Relaxation rate of a birth–death process with division

A count n = 0, 1, 2, … rises by one at rate b(n) = 3 + 6n (inflow + division) and falls by one at rate d(n) = 6n + 0.1n(n − 1) + 0.2n(n − 1)(n − 2) (decay + pairwise competition + three-body loss). Bound the generator's gap Δ, with no cut-off on n.

Bounds are rounded outwards (lower ones down, upper ones up), and the constant B in Hardy's inequality is rounded up. Percentages come from the printed bounds.

For any observable f, the differences f(n+1) − f(n) decay under a tridiagonal matrix whose row n is −d(n), a(n) = b(n) + d(n+1), −b(n+1). Constants drop out, so its lowest level is Δ. A positive trial vector with successive ratios v(n) gives Chen's Barta-type bound Δ ≥ inf κ(n), κ = a(n) − d(n)/v(n−1) − b(n+1)v(n).
With v = 1, κ = 0.6n² − 0.4n, and runs 0, 0.2, 1.6, 4.2, 8, 13, …. Its least value is at n = 0, and gives no bound.

From π(n+1)/π(n) = b(n)/d(n+1), the equilibrium π runs 0.389, 0.195, 0.144, 0.109, 0.076, 0.047, 0.024, 0.011, 0.0040, …, with median 1. Hardy's inequality gives Δ ≥ 1/(4B), where B is the largest product of a tail's probability and the resistance Σ1/(πb) between it and the median. From the unrounded π, the largest on each side are 1/b(0) = 1/3 for n = 0 and 0.273 × 1.04 for n ≥ 3. So Δ ≥ 1/(4 × 0.334) ≥ 0.748.

To force κ ≥ x, take p(n) = b(n+1)v(n) from the pivots p(n) = a(n) − x − b(n)d(n)/p(n−1):
n | b | d | a | p at x = 2.73, rounded down | at 2.74, up
0 | 3 | 0 | 9 | 6.27 | 6.26
1 | 9 | 6 | 21.2 | 9.857 | 9.834
2 | 15 | 12.2 | 34.8 | 13.5 | 13.46
3 | 21 | 19.8 | 51 | 17.47 | 17.37
4 | 27 | 30 | 71 | 21.9 | 21.63
5 | 33 | 44 | 96 | 26.96 | 26.14
6 | 39 | 63 | 127.2 | 33.33 | 30.47
7 | 45 | 88.2 | 165.8 | 43.98 | 32.81
8 | 51 | 120.8 | 213 | 70.18 | 22.49
9 | 57 | 162 | 270 | – | −143.3
As p(8) ≥ b(9), continue with v = 1. Then κ(9 + j) − 2.73 ≥ 0.6j² + 10.4j + 42.27 ≥ 0, so Δ ≥ 2.73. The pivot −143.3 shows that a finite block has a level at or below 2.74, so Δ ≤ 2.74.

The same two tests, with x optimized:
pivots kept | tail v | Δ ≥ | Δ ≤ | width over the best upper bound | seconds
2 | 1 | 0.119 | 5.55 | 198% | 0.05
4 | 1 | 1.54 | 3.43 | 69% | 0.04
6 | 1 | 2.57 | 2.87 | 11% | 0.05
7 | 1 | 2.691 | 2.785 | 3.4% | 0.05
9 | 1 | 2.7337 | 2.7402 | 0.24% | 0.05
11 | 1 | 2.73596 | 2.73622 | 0.0095% | 0.04
13 | 1 | 2.73603 | 2.73605 | <0.001% | 0.04

So 2.73603 ≤ Δ ≤ 2.73605, a width of under 0.001% of the upper bound. Hardy reaches 27% of that bound. The test function n has ⟨b⟩/Var n ≈ 12.7/3.34, about 1.39 times that bound (uncertified).